Free energy of the three-level solid-on-solid model on the square lattice

The infinite square lattice has a site at each integer (x,y). Bonds join sites that differ by (1,0) or (0,1). Each site has a height h = 0 to 2, with steps gᵢⱼ = |hᵢ − hⱼ|, and eᵢ is 1 at either wall (h = 0 or 2) and 0 between them. The Boltzmann weight has a factor (1/2)^gᵢⱼ for each bond and 2^eᵢ for each site. Bound κ = lim Z^(1/N), where Z sums these weights on a rectangle of N sites with free boundaries. The free energy per site is −kT ln κ.

Bounds are rounded outwards (lower ones down, upper ones up). Gaps and percentages come from the printed numbers.

Let λₙ and μₙ be the growth factors of Z per row on an open strip and on a cylinder, with rows of n sites. Building Z column by column instead uses a matrix S that is symmetric, because the weights are mirror symmetric. It is also positive semidefinite, by Schur's product theorem, since the matrix of weights along a bond of a row is. Rayleigh's principle for S, with half of a strip as trial vector, gives κ^(n−m) ≥ λₙ/λₘ for any m < n, and tr Sⁿ gives κⁿ ≤ μₙ (Calkin–Wilf).

Each growth factor is the top eigenvalue of a transfer matrix T. Rows equivalent under spatial symmetry or exchanging 0 with 2 form one class. Entry (i, j) sums the weights of all rows of class j that can follow one of class i.

Strip of 1, on 0, 1: 2T = [5 1; 4 2], so λ₁ = 3.
Strip of 2, on 00, 01, 02, 11: 16T = [68 20 8 4; 40 28 10 8; 32 20 17 4; 32 32 8 16] maps (28, 23, 19, 23) to (2608, 2138, 1771, 2152), so 2138/23 ≤ 16λ₂ ≤ 2152/23. Numerically, λ₂ ≈ 5.8206.
Cylinder of 2, joined both ways round, on 00, 01, 02, 11: 64T = [272 40 8 16; 160 56 10 32; 128 40 17 16; 128 64 8 64] maps (7, 5, 4, 5) to (2216, 1600, 1244, 1568), so 1244/4 ≤ 64μ₂ ≤ 1600/5. Numerically, μ₂ ≈ 4.9483.
Strip of 3, on 000, 001, 002, 010, 011, 012, 020, 021, 101, 111: 128T = [1040 272 160 68 80 32 20 32 20 16; 544 352 200 40 112 40 16 52 40 32; 320 200 340 32 80 68 20 50 20 16; 544 160 128 136 160 64 34 40 16 32; 320 224 160 80 224 80 20 56 32 64; 256 160 272 64 160 136 16 40 16 32; 320 128 160 68 80 32 65 68 20 16; 256 208 200 40 112 40 34 88 40 32; 320 320 160 32 128 32 20 80 80 64; 256 256 128 64 256 64 16 64 64 128] maps (53, 39, 29, 36, 32, 28, 25, 26, 32, 32) to (78756, 58560, 43188, 54018, 47652, 41904, 37041, 39066, 47412, 47760), so 47412/32 ≤ 128λ₃ ≤ 39066/26. Numerically, λ₃ ≈ 11.640.
Cylinder of 3, on 000, 001, 002, 011, 012, 111: 128T = [1040 204 60 60 24 16; 544 216 66 96 36 32; 320 132 105 60 42 16; 320 192 60 144 48 64; 256 144 84 96 54 32; 256 192 48 192 48 128] maps (40, 25, 16, 19, 15, 18) to (49448, 31156, 19838, 23168, 18394, 22480), so 23168/19 ≤ 128μ₃ ≤ 22480/18. Numerically, μ₃ ≈ 9.6636.

Each eigenvalue lies between a Rayleigh quotient and the largest ratio (Tv)ᵢ/vᵢ of a positive vector (Collatz–Wielandt), and what follows uses those enclosures unrounded, or the exact values. The table takes the best m, and gives the least gap so far in ln κ over the estimated entropy, Δ ≈ 0.26 per site.
n | m | κ ≥ | κ ≤ | gap/Δ | time
2 | 1 | 1.9402 | 2.2245 | 53% | <0.01 s
3 | 2 | 1.9998 | 2.1301 | 24% | <0.01 s
4 | 3 | 2.0343 | 2.1075 | 14% | <0.01 s
5 | 4 | 2.0559 | 2.1001 | 8.2% | <0.01 s
6 | 5 | 2.0698 | 2.0971 | 5.0% | 0.01 s
7 | 6 | 2.0789 | 2.0959 | 3.1% | 0.04 s
8 | 7 | 2.0847 | 2.0953 | 2.0% | 0.1 s
9 | 8 | 2.0884 | 2.0950 | 1.2% | 0.4 s
10 | 9 | 2.0908 | 2.0949 | 0.75% | 1 s
11 | 10 | 2.0922 | 2.0948 | 0.48% | 4 s
12 | 11 | 2.09318 | 2.09471 | 0.28% | 11 s

The trial vector may also weight the states 0, 1, 2 along each side of the strip: (1, 2, 3) lifts √(λ₃/λ₁) from 1.9697 to 2.0933, and (0, 1, 1) lifts √(λ₅/λ₃) from 2.04510 to 2.09398.

Altogether 2.09398 ≤ κ ≤ 2.09471, so 0.73906 ≤ ln κ ≤ 0.73942. Averaging each interaction independently, like Pauling, gives κ ≈ 5 × (3/5)² = 1.8000, whose logarithm lies 58% of Δ below the lower bound.